The 5gδ level of BH⁵⁺ at R = 1.5 bohr

An electron in ℝ³ has H = −½Δ − 5/r_A − 1/r_B in atomic units, with A and B fixed 1.5 apart. In ξ = (r_A+r_B)/1.5 and η = (r_B−r_A)/1.5, 5gδ has axial angular momentum m = 2, no node in ξ and 2 nodes in η. We enclose the 5gδ eigenvalue E.

Bounds are rounded outwards (lower ones down, upper ones up). Gaps and percentages come from the printed numbers, unless stated otherwise.

At R = 0 the level is the 5g state of charge 6, at −18/25. 3dδ, 4fδ and 5gδ never cross, so at large R they end at −25/18 (n = 3 on A), −25/32 (n = 4 on A) and −1/2 (n = 5 on A), 5gδ with parabolic numbers n₁ = 0, n₂ = 2. The united-atom series −18/25 − (16/9625)R² estimates −0.72374, without proof.

With E = −(8/9)p², 2r_Ar_B(H−E) splits into
X = −∂(ξ²−1)∂ + 4/(ξ²−1) + p²(ξ²−1) − 9ξ on ξ > 1 and Y = −∂(1−η²)∂ + 4/(1−η²) + p²(1−η²) − 6η on |η| < 1.
Let α be X's lowest eigenvalue, and β Y's third. Both grow with p, and they cancel at the p of 5gδ. So any p and λ with α ≥ λ ≥ −β prove E ≥ −(8/9)p², and the reverse inequalities prove the reverse.

For a lower bound take p = 0.905 and λ = −20.5, and put ν = 9/2p = 900/181 and x = 1.81(ξ−1). Expand in Laguerre functions, f = x e^(−x/2) Σ cₖLₖ⁽²⁾(x), whose squared norms go as the binomials C(k+2,2). X is the diagonal 3.62(k+3/2) − ν(ν−1) − 9, plus D†D with D = x d/dx + x/2 − 719/181, minus 3.62/(x+3.62). D†D is a sum of squares that link neighbouring k. The last term is −1 plus more squares, since f²x/(x+3.62) is the minimum of (f−d)² + xd²/3.62 over a second series d with coefficients dₖ. Dropping the squares that reach k ≥ 3 can only lower X + 20.5. It leaves a diagonal tail ≥ 7.03 and this form, exact in the proof and rounded here:
−3.822c₀² − 0.6064c₁² + 20.51c₂² + (2.972c₀ + 3c₁)² + 3(1.972c₁ + 4c₂)² + (c₀ − d₀)² + 3(c₁ − d₁)² + 6(c₂ − d₂)² + 0.8287(d₀ − d₁)² + 3.315(d₁ − d₂)².
Gaussian elimination, here and below on the exact form, gives the pivots 1.83 (d₀), 5.47 (c₀), 6.73 (d₁), 7.76 (c₁), 7.52 (d₂), 1.40 (c₂). Each negative one counts an eigenvalue under λ, and with no negative pivot, α ≥ −20.5.

On series Σ (2l+1)uₗPₗ⁽²⁾(η) of associated Legendre functions, Y − 20.5 has the form Σ C(l+2,4)[(2l+1)(l²+l−26.5)uₗ² + 6(l+3)(uₗ−uₗ₊₁)² + 0.819025(l+3)(l+4)(uₗ−uₗ₊₂)²/(2l+3)]. Dropping the squares that reach l ≥ 8 leaves a tail ≥ 45.5 and this symmetric 6×6 band matrix:
l | diagonal | to l+1 | to l+2 | pivot
2 | −68.99 | −30 | −3.510 | −69.0
3 | −278.4 | −180 | −19.11 | −265
4 | −1.446 | −630 | −62.54 | 119
5 | 3835 | −1680 | −158.8 | 630
6 | 19628 | −3780 | – | 13215
7 | 59694 | – | – | 58264
With 2 negative pivots, β ≥ 20.5 and E ≥ −(8/9)(0.905)² ≥ −0.7281.

For an upper bound keep every square, but set the coefficients with k ≥ 3 or l ≥ 8 to zero, which can only raise α and β. At p = 0.9, λ = −20.6 and ν = 5, X + 20.6 gives
−4c₀² − 1.2c₁² + 19.2c₂² + (3c₀ + 3c₁)² + 3(2c₁ + 4c₂)² + 6c₂² + (c₀ − d₀)² + 3(c₁ − d₁)² + 6(c₂ − d₂)² + 0.8333(d₀ − d₁)² + 3.333(d₁ − d₂)² + 8.333d₂²,
which is about −0.84 at (d₀, c₀, d₁, c₁, d₂, c₂) = (5, 11, −2, −7, 0, 2), so α < −20.6. Y − 20.6 gives Σ C(l+2,4)[(2l+1)(l²+l−26.6)uₗ² + 6(l+3)(uₗ−uₗ₊₁)² + 0.81(l+3)(l+4)(uₗ−uₗ₊₂)²/(2l+3)]:
l | diagonal | to l+1 | to l+2 | pivot
2 | −69.53 | −30 | −3.471 | −69.5
3 | −282.1 | −180 | −18.9 | −269
4 | −15.67 | −630 | −61.85 | 103
5 | 3795 | −1680 | −157.0 | 90.4
6 | 19876 | −3780 | – | −26726
7 | 67723 | – | – | 69469
With 3 negative pivots, β < 20.6 and E < −0.7200.

Keeping N Laguerre and L Legendre terms, and tuning p, gives these bounds on E. The spreads are the distances between the two bounds on α, and on β, at the true p.
N | L | α spread | β spread | lower | upper | gap/(−E) | time
0 | 0 | – | – | −1.22 | none | – | 5 ms
2 | 4 | 2 | 0.8 | −0.780 | −0.675 | 15% | 7 ms
3 | 6 | 0.1 | 0.0008 | −0.7246 | −0.7212 | 0.47% | 7 ms
4 | 6 | 4×10⁻⁷ | 0.0008 | −0.723267 | −0.723240 | 0.0037% | 6 ms
4 | 8 | 4×10⁻⁷ | 6×10⁻⁸ | −0.723241267 | −0.723241252 | 2.1×10⁻⁶% | 6 ms
The first row, with no squares, solves 6p + 4.5/p − 20.25/p² = −4. With long cuts but one whole group of squares omitted, the bound is −0.991 without 6(1−η) (37% too low), −0.837 without D†D (16% too low), −0.745 without the differences of the dₖ (3.0% too low) and −0.740 without p²(1−η²) (2.3% too low). The estimate −0.72374 was 0.069% too low.

Uncertified, the eigenfunctions of X and Y for 5gδ have ⟨ξ⟩ = 5.036, ⟨ξ²⟩ = 28.04, ⟨η⟩ = −0.030 and ⟨η²⟩ = 0.395. So ⟨1/r_A⟩ = (4/3)(5.036 − 0.030)/(28.04 − 0.395) = 0.241, ⟨1/r_B⟩ = (4/3)(5.036 + 0.030)/(28.04 − 0.395) = 0.244. Their unrounded values give ⟨−½Δ⟩ = 0.729 and, by the virial theorem, dE/dR = −0.0036.

Stretching BH⁵⁺ in 5gδ, cuts that reach a gap of 0.01% before rounding give:
R | p | N | L | E
0.8 | 0.48 | 4 | 6 | [−0.72103, −0.72102]
1.5 | 0.90 | 4 | 6 | [−0.72327, −0.72324]
2.5 | 1.5 | 4 | 7 | [−0.72639, −0.72636]
4 | 2.4 | 4 | 8 | [−0.72238, −0.72234]
6 | 3.5 | 4 | 10 | [−0.69414, −0.69413]
12 | 6.6 | 3 | 13 | [−0.60202, −0.60197]
At R = 2.5 the level is below both its limits, so neither −18/25 nor −1/2 bounds it from below.